Three different atoms in a one-dimensional trap

Atoms A, B and C of masses 1, 6 and 6 move on a continuous line, each in a harmonic trap with ħ = ω = 1. Pairs repel by gδ(x − x′), with g(AB) = 3, g(AC) = 5 and g(BC) = 0.5. E is the second level of even parity of the internal motion, without the centre of mass's ½.

Bounds are rounded outwards (lower ones down, upper ones up). Gaps come from the printed numbers.

In mass-scaled coordinates this is a plane oscillator, where a pair of reduced mass μ makes a δ line of strength γ = g√μ: 3√(6/7) = 2.7775 for AB, 5√(6/7) = 4.6291 for AC and 0.5√3 = 0.86603 for BC. Each ordering fills a wedge of angle φ, with cos²φ = (6/7) × (6/7)/1² = 36/49 (31.00°) for BAC, cos²φ = (6/7) × 3/6² = 1/14 (74.50°) for ABC and cos²φ = (6/7) × 3/6² = 1/14 (74.50°) for ACB. Free levels are 1, 3, 3, 3, 5, 5, 5, 5, …, and hard cores on all three pairs give 1 + 180°/74.50° in ACB, so 3 ≤ E ≤ 3.417.

In the free states with (2, 0), (1, 1) and (0, 2) quanta along and across AB, √π V = 2.7775 × [[1, 0, 0], [0, 0, 0], [0, 0, 1/2]] + 4.6291 × [[0.5750, 0.3759, 0.2924], [0.3759, 0.5848, −0.0637], [0.2924, −0.0637, 0.3403]] + 0.86603 × [[171/392, 0.1431, 39/392], [0.1431, 39/196, −0.3252], [39/392, −0.3252, 339/392]] ≈ [[5.817, 1.864, 1.440], [1.864, 2.879, −0.577], [1.440, −0.577, 3.713]], with eigenvalues 1.362, 3.975 and 7.073, so first order estimates 3 + 1.362/√π = 3.768, beyond even the hard-core value.

Weinstein weakens each line by letting it act on only n Hermite modes. With G their free resolvent, each negative eigenvalue of 1/γ + G(ε) is a level lifted above ε. Take ε = 3.13 and the mode exp(−x²/2), which leaves 2.63 for the motion across. On one line G = Γ(−1.065)/2Γ(−0.565) = −2.0879. Between lines √π G = Σⱼ C(2j, j) 4⁻ʲ cos²ʲφ/(2j + 1 − ε):
AB and AC: −1/2.13 − (18/49)/0.13 + (486/2401)/1.87 + 0.124/3.87 + 0.0797/5.87 + …, so the whole series gives G = −1.7636
AB and BC: −1/2.13 − (1/28)/0.13 + (3/1568)/1.87 + 0.000114/3.87 + 7.12×10⁻⁶/5.87 + …, so G = −0.4193
AC and BC: −1/2.13 − (1/28)/0.13 + (3/1568)/1.87 + 0.000114/3.87 + 7.12×10⁻⁶/5.87 + …, so G = −0.4193.
On AB, AC and BC, 1/γ + G = [[0.3600 − 2.0879, −1.7636, −0.4193], [−1.7636, 0.2160 − 2.0879, −0.4193], [−0.4193, −0.4193, 1.1547 − 2.0879]], with eigenvalues −3.69, −0.806 and −0.035. Of four free levels under 3.13, one can stay, so E ≥ 3.13. At 3.18, [[−1.115, −1.313, −0.370], [−1.313, −1.259, −0.370], [−0.370, −0.370, −0.320]] lifts two of four, too few.

Rayleigh–Ritz with polynomials in each wedge's polar coordinates gives upper bounds. Gaps are relative to the shift from 3, about 0.276.
n | trial functions | lower | upper | gap | time
1 | hard cores | 3.13 | 3.42 | 105% | 70 ms
2 | 19 | 3.274 | 3.293 | 6.9% | 80 ms
4 | 61 | 3.27632 | 3.27644 | 0.043% | 0.12 s
8 | 127 | 3.2764002 | 3.2764074 | 0.0026% | 0.17 s
16 | 271 | 3.27640627 | 3.27640692 | 0.00024% | 0.45 s
So 3.27640627 ≤ E ≤ 3.27640692. Eight modes give 3.077 without AB (whose trial ⟨V⟩ is 0.058), 3.070 without AC (whose trial ⟨V⟩ is 0.036) and 3.275 without BC (whose trial ⟨V⟩ is 0.001).

The same methods enclose the other low levels of this symmetry.
level | free | bounds (lower at n = 8) | all cores hard
lowest | 1 | [2.4240, 2.4252] | 1 + 180°/74.50° ≈ 3.416 in ABC
third | 3 | [4.3144, 4.3177] | 3 + 180°/74.50° ≈ 5.416 in ABC
fourth | 3 | [4.559599, 4.559608] | 3 + 180°/74.50° ≈ 5.416 in ACB
fifth | 5 | [5.257539, 5.257568] | 1 + 360°/74.50° ≈ 5.832 in ABC
sixth | 5 | [5.586404, 5.586411] | 1 + 360°/74.50° ≈ 5.832 in ACB

Scaling all couplings:
g(AB), g(AC), g(BC) | lower at n = 16 | upper
0.3, 0.5, 0.05 | 3.0658036 | 3.0658037
1.5, 2.5, 0.25 | 3.2051687 | 3.2051689
6, 10, 1 | 3.3330130 | 3.3330148
30, 50, 5 | 3.3965869 | 3.3965915